Josephson array at offset charge 1/2 on the hexagonal diamond lattice: moment bootstrap

On the infinite hexagonal diamond lattice (puckered honeycomb layers, joined by axial bonds), each site has a phase θ and an integer charge n = −i∂/∂θ. A site has 3 layer bonds and 1 axial bond. With ν = n − 1/2 and θ_ij = θ_i − θ_j,
H = ½ Σ ν_i² + (1/6) Σ_⟨ij⟩ ν_i ν_j − 0.1 Σ_layer cos θ_ij − 0.05 Σ_axial cos θ_ij.
Bound the ground-state energy per site, e.

Bounds and proved ranges are rounded outwards (lower ends down, upper ends up). Gaps come from the rounded bounds.

A first lower bound is an uncertainty relation. Let C + iS = 0.1 Σ_layer exp i(θ − θ_j) + 0.05 exp i(θ − θ_axial) around a site, so that C² + S² ≤ 0.1225. For A = ν − i(5/3)S, A†A ≥ 0 reads ν² ≥ (5/3)C − (25/9)S². Using 2ν_i ν_j ≥ −ν_i² − ν_j², a site's energy is at least (1/6)ν² − ½C ≥ (25/54)C² − (2/9)C − 49/864, so e ≥ −0.084. Using instead ν² ≥ 1/4 and C ≤ 0.35 gives −2/15.

Trial states give the upper bounds 0.0417 from a mean-field product with ⟨n⟩ = 0.00 to 1.00 and |⟨exp iθ⟩| = 0.00; 0.0364 from a product of clusters of 4 sites.

The bootstrap works with the moments of a large periodic lattice's ground state, which stays a ground state when averaged over the space group, complex conjugation, the global phase and (θ, ν) → (−θ, −ν). Let 1 be a neighbour of site 0 across a layer bond and 2 be a neighbour across an axial bond, and average over the choices. Products are Weyl-ordered. Then
e = ½⟨ν²⟩ + ¼⟨ν₀ν₁⟩ + (1/12)⟨ν₀ν₂⟩ − 0.15⟨cos(θ₀ − θ₁)⟩ − 0.025⟨cos(θ₀ − θ₂)⟩.
Minimizing this under constraints that the ground state obeys gives a lower bound. For any operators O, the matrix ⟨O†O′⟩ is positive (positivity), and ⟨[H, O]⟩ = 0 (stationarity). As no O can lower the energy, the matrix G(O, O′) = ½⟨O†[H, O′] + O′†[H, O]⟩ is positive too (stability). For example,
G(ν, ν) = 0.15⟨cos(θ₀ − θ₁)⟩ + 0.025⟨cos(θ₀ − θ₂)⟩
G(exp(iθ), exp(iθ)) = 1/2

The first rung is positivity for the operators 1, ν₀, and ν_j and exp ±iθ_0j for the 4 neighbours j of site 0. Later rungs add stationarity and stability, which grow with the moments in use, and these groups of operators (not counting any that the first rung has):
phases (17 operators): exp iθ within two steps
far (36 operators): ν and exp iθ_ij on bonds with an end within one step
two-step (36 operators): exp iθ_ik for two-step paths ijk that contain site 0
doubles (44 operators): exp 2iθ_ij on bonds at site 0, and exp ±i(θ_ji + θ_jk) for paths ijk that contain site 0
kicks (26 operators): exp iθ_i times 1, ν_i, ν_j or exp iθ_ij on the same bonds
currents (16 operators): ν_i exp ±iθ_ij there
integers: ⟨O†N(N − 1)O′⟩ is positive for phase factors O, as N = n₀ or n₀ + n_j is a whole number
Each dual certificate is checked in interval arithmetic. Its residual is controlled by a priori bounds from ⟨ν²⟩ ≤ 2.4, which holds because e is at most the energy of n = 0.

Each row keeps the earlier constraints. Where there was a choice, the first column shows the gap that each candidate would leave, and the best was taken. Gaps to 0.0364 are relative to the best trial state's gain over the state n = 0, which is 5/24 − 0.0364 ≈ 0.1719.
gap if added | added | moments | largest matrix | e ≥ | gap | seconds (other candidates excluded)
– | first rung | 13 | 14 | −0.0385 | 44% | 0.02
phases 44%, far 41%, two-step 37%, doubles 36%, kicks 32%, currents 32%, integers 30%, stationarity 44%, stability 44% | integers | 61 | 14 | −0.0145 | 30% | 0.02
phases 30%, far 26%, two-step 26%, doubles 21%, kicks 21%, currents 23%, stationarity 30%, stability 30% | kicks | 76 | 26 | 0.0004 | 21% | 0.05
phases 19%, far 18%, two-step 19%, doubles 21%, currents 21%, stationarity 21%, stability 21% | far | 122 | 50 | 0.0058 | 18% | 0.08
phases 17%, two-step 16%, doubles 17%, currents 17%, stationarity 18%, stability 18% | two-step | 316 | 86 | 0.0084 | 16% | 0.2
phases 16%, doubles 14%, currents 15%, stationarity 16%, stability 16% | doubles | 545 | 130 | 0.0117 | 14% | 0.8
phases 14%, currents 13%, stationarity 14%, stability 14% | currents | 561 | 146 | 0.0148 | 13% | 0.9
phases 13%, stationarity 12%, stability 13% | stationarity | 561 | 146 | 0.0152 | 12% | 0.8
phases 12%, stability 12% | phases | 561 | 146 | 0.0152 | 12% | 1
– | stability | 1358 | 146 | 0.0152 | 12% | 7
The last rung has 73 stationarity equations. Its gap is 28% without integers, 15% without far, 14% without currents, 14% without two-step, 14% without doubles, 13% without stationarity and still 12% without any one of stability, kicks or phases.

Some optimal moments of the first and last rungs follow. They are uncertified, and quantities at an optimum use their unrounded values. Extremizing a moment on the last rung, with the energy held below the best trial state's, proves a range for it. A dash marks a first-rung moment that isn't in e, or a range that wasn't calculated.
moment | first rung | last rung | proved range
⟨ν²⟩ | 0.07 | 0.25 | 0.24 to 0.39
⟨cos(θ₀ − θ₁)⟩ | 0.39 | 0.34 | 0.04 to 0.49
⟨cos(θ₀ − θ₂)⟩ | 0.37 | 0.29 | −0.37 to 0.50
⟨ν₀ν₁⟩ | −0.019 | −0.163 | –
⟨cos(2θ₀ − 2θ₁)⟩ | – | −0.005 | –
In all, 0.0152 ≤ e ≤ 0.0364.

With integers, kicks, far, two-step and doubles added, at other Josephson couplings:
factor | e ≥ | trial state's e | ⟨ν²⟩
1/4 | 0.0403 | 0.0414 | 0.2499 to 0.2562
1/2 | 0.0354 | 0.0404 | 0.249 to 0.280
2 | −0.065 | −0.009 | 0.24 to 0.64
4 | −0.259 | −0.195 | 0.25 to 0.89